Sobolev-type inequalities for a three-term power-law potential in three dimensions

(a) A particle in three dimensions has H = −∇² + V with V = r²/2 + r/4 − 2/r (ħ²/2m = 1). E₀ is its lowest energy with angular momentum ℓ = 3. Bound E₀ from below by integrals over the classically allowed region.
(b) As in (a), with V = r² + r/4 − 2/r.
(c) As in (a), with V = 4r² + r/4 − 2/r.

Bounds are rounded outwards (lower ones down, upper ones up), and integrals are rounded up. Gaps and percentages come from the rounded numbers as printed.

(a) Writing ψ = r³Yf(r), with Y a spherical harmonic, makes f a radial function in 9 dimensions, with ∇²f = f″ + 8f′/r and weight r⁸.

On the line, a well −v binds with energy at most κ², where κ^(2p − 1) = Cₚ∫vᵖ, C₁ = 1/2, C₂ = 3/16 and C₃ = 5/36 (Keller's sharp form of Sobolev's inequality). In the variable ln r, H ≥ μ says that the well r²(μ − V) binds with κ ≤ 7/2. V increases, so for μ = V(R) it is enough that Cₚ∫r^(2p − 1)(μ − V)ᵖ dr over (0, R) is at most (7/2)^(2p − 1).

With r = Rs, μ − V = a(1 − s²) + b(1 − s) + k(1/s − 1), where a = R²/2, b = R/4 and k = 2/R. Let Iₚ = ∫r^(2p − 1)(μ − V)ᵖ over (0, R).

I₁ = R²(a/4 + b/6 + k/2) = R⁴/8 + R³/24 + R. At R = 2.3, with each term rounded up, that is at most 3.499 + 0.507 + 2.3 = 6.306, within the allowed 7, so E₀ ≥ (1/2)·2.3² + (1/4)·2.3 − 2/2.3 = 2703/1150 > 2.3504.

I₂ = R⁴(a²/24 + 11ab/210 + ak/10 + b²/60 + bk/15 + k²/12) = R⁸/96 + 11R⁷/1680 + R⁶/960 + R⁵/10 + R⁴/30 + R²/3. At R = 3.3, with each term rounded up, that is at most 146.6 + 28 + 1.4 + 39.2 + 4 + 3.7 = 222.9, within the allowed 686/3, so E₀ ≥ (1/2)·3.3² + (1/4)·3.3 − 2/3.3 = 18691/3300 > 5.6639.

I₃ = R⁶(a³/120 + 71a²b/4620 + 11a²k/420 + ab²/105 + abk/30 + 9ak²/280 + b³/504 + 3b²k/280 + 3bk²/140 + k³/60) = R¹²/960 + 71R¹¹/73920 + R¹⁰/3360 + 2117R⁹/161280 + R⁸/120 + 3R⁷/2240 + 9R⁶/140 + 3R⁵/140 + 2R³/15. At R = 3.36, with each term rounded up, that is at most 2157 + 592 + 55 + 717 + 136 + 7 + 93 + 10 + 6 = 3773, within the allowed 151263/40, so E₀ ≥ (1/2)·3.36² + (1/4)·3.36 − 2/3.36 > 5.8895.

Upper bound. The mean energy of any trial state is at least E₀. The state f = e^(−a²r²/2) has ⟨rⁿ⁺²⟩/⟨rⁿ⟩ = (n + 9)/(2a²) and ⟨r⟩ = 128/(35√π·a), and kinetic energy 9a²/2. So ⟨H⟩ = 9a²/2 + 9/(4a²) + 32/(35√π·a) − 64a/(35√π), which has a minimum near a = 0.892, and a = 9/10 gives E₀ ≤ 729/200 + 25/9 + 64/(63√π) − 288/(175√π) < 6.0675.

So 5.8895 ≤ E₀ ≤ 6.0675, a gap of 5.0% of the kinetic energy (3.58). Numerically (uncertified) E₀ ≈ 6.06337. On the same scale the lower bounds 2.3504, 5.6639 and 5.8895 miss it by 104%, 11% and 4.9%, and the upper by 0.12%.

(b) With r = Rs, μ − V = a(1 − s²) + b(1 − s) + k(1/s − 1), where a = R², b = R/4 and k = 2/R.

I₁ = R²(a/4 + b/6 + k/2) = R⁴/4 + R³/24 + R. At R = 2, with each term rounded up, that is at most 4 + 0.334 + 2 = 6.334, within the allowed 7, so E₀ ≥ 2² + (1/4)·2 − 2/2 = 7/2 = 3.5.

I₂ = R⁴(a²/24 + 11ab/210 + ak/10 + b²/60 + bk/15 + k²/12) = R⁸/24 + 11R⁷/840 + R⁶/960 + R⁵/5 + R⁴/30 + R²/3. At R = 2.82, with each term rounded up, that is at most 166.7 + 18.6 + 0.6 + 35.7 + 2.2 + 2.7 = 226.5, within the allowed 686/3, so E₀ ≥ 2.82² + (1/4)·2.82 − 2/2.82 > 7.948.

I₃ = R⁶(a³/120 + 71a²b/4620 + 11a²k/420 + ab²/105 + abk/30 + 9ak²/280 + b³/504 + 3b²k/280 + 3bk²/140 + k³/60) = R¹²/120 + 71R¹¹/18480 + R¹⁰/1680 + 8453R⁹/161280 + R⁸/60 + 3R⁷/2240 + 9R⁶/70 + 3R⁵/140 + 2R³/15. At R = 2.86, with each term rounded up, that is at most 2496 + 403 + 22 + 672 + 75 + 3 + 71 + 5 + 4 = 3751, within the allowed 151263/40, so E₀ ≥ 2.86² + (1/4)·2.86 − 2/2.86 > 8.195.

Upper bound. The state f = e^(−a²r²/2) has ⟨rⁿ⁺²⟩/⟨rⁿ⟩ = (n + 9)/(2a²) and ⟨r⟩ = 128/(35√π·a), and kinetic energy 9a²/2. So ⟨H⟩ = 9a²/2 + 9/(2a²) + 32/(35√π·a) − 64a/(35√π), which has a minimum near a = 1.04, and a = 21/20 gives E₀ ≤ 3969/800 + 200/49 + 128/(147√π) − 48/(25√π) < 8.451.

So 8.195 ≤ E₀ ≤ 8.451, a gap of 5.2% of the kinetic energy (4.91). Numerically (uncertified) E₀ ≈ 8.4477. On the same scale the lower bounds 3.500, 7.948 and 8.195 miss it by 101%, 10% and 5.1%, and the upper by 0.067%.

(c) With r = Rs, μ − V = a(1 − s²) + b(1 − s) + k(1/s − 1), where a = 4R², b = R/4 and k = 2/R.

I₁ = R²(a/4 + b/6 + k/2) = R⁴ + R³/24 + R. At R = 1.5, with each term rounded up, that is at most 5.063 + 0.141 + 1.5 = 6.704, within the allowed 7, so E₀ ≥ 4·1.5² + (1/4)·1.5 − 2/1.5 = 193/24 > 8.0416.

I₂ = R⁴(a²/24 + 11ab/210 + ak/10 + b²/60 + bk/15 + k²/12) = 2R⁸/3 + 11R⁷/210 + R⁶/960 + 4R⁵/5 + R⁴/30 + R²/3. At R = 2.025, with each term rounded up, that is at most 188.5 + 7.4 + 0.1 + 27.3 + 0.6 + 1.4 = 225.3, within the allowed 686/3, so E₀ ≥ 4·2.025² + (1/4)·2.025 − 2/2.025 > 15.9210.

I₃ = R⁶(a³/120 + 71a²b/4620 + 11a²k/420 + ab²/105 + abk/30 + 9ak²/280 + b³/504 + 3b²k/280 + 3bk²/140 + k³/60) = 8R¹²/15 + 71R¹¹/1155 + R¹⁰/420 + 135173R⁹/161280 + R⁸/15 + 3R⁷/2240 + 18R⁶/35 + 3R⁵/140 + 2R³/15. At R = 2.05, with each term rounded up, that is at most 2938 + 166 + 4 + 536 + 21 + 1 + 39 + 1 + 2 = 3708, within the allowed 151263/40, so E₀ ≥ 4·2.05² + (1/4)·2.05 − 2/2.05 > 16.3468.

Upper bound. The state f = e^(−a²r²/2) has ⟨rⁿ⁺²⟩/⟨rⁿ⟩ = (n + 9)/(2a²) and ⟨r⟩ = 128/(35√π·a), and kinetic energy 9a²/2. So ⟨H⟩ = 9a²/2 + 18/a² + 32/(35√π·a) − 64a/(35√π), which has a minimum near a = 1.45, and a = 23/16 gives E₀ ≤ 4761/512 + 4608/529 + 512/(805√π) − 92/(35√π) < 16.8855.

So 16.3468 ≤ E₀ ≤ 16.8855, a gap of 5.7% of the kinetic energy (9.48). Numerically (uncertified) E₀ ≈ 16.87993. On the same scale the lower bounds 8.0416, 15.9210 and 16.3468 miss it by 93%, 10% and 5.6%, and the upper by 0.059%.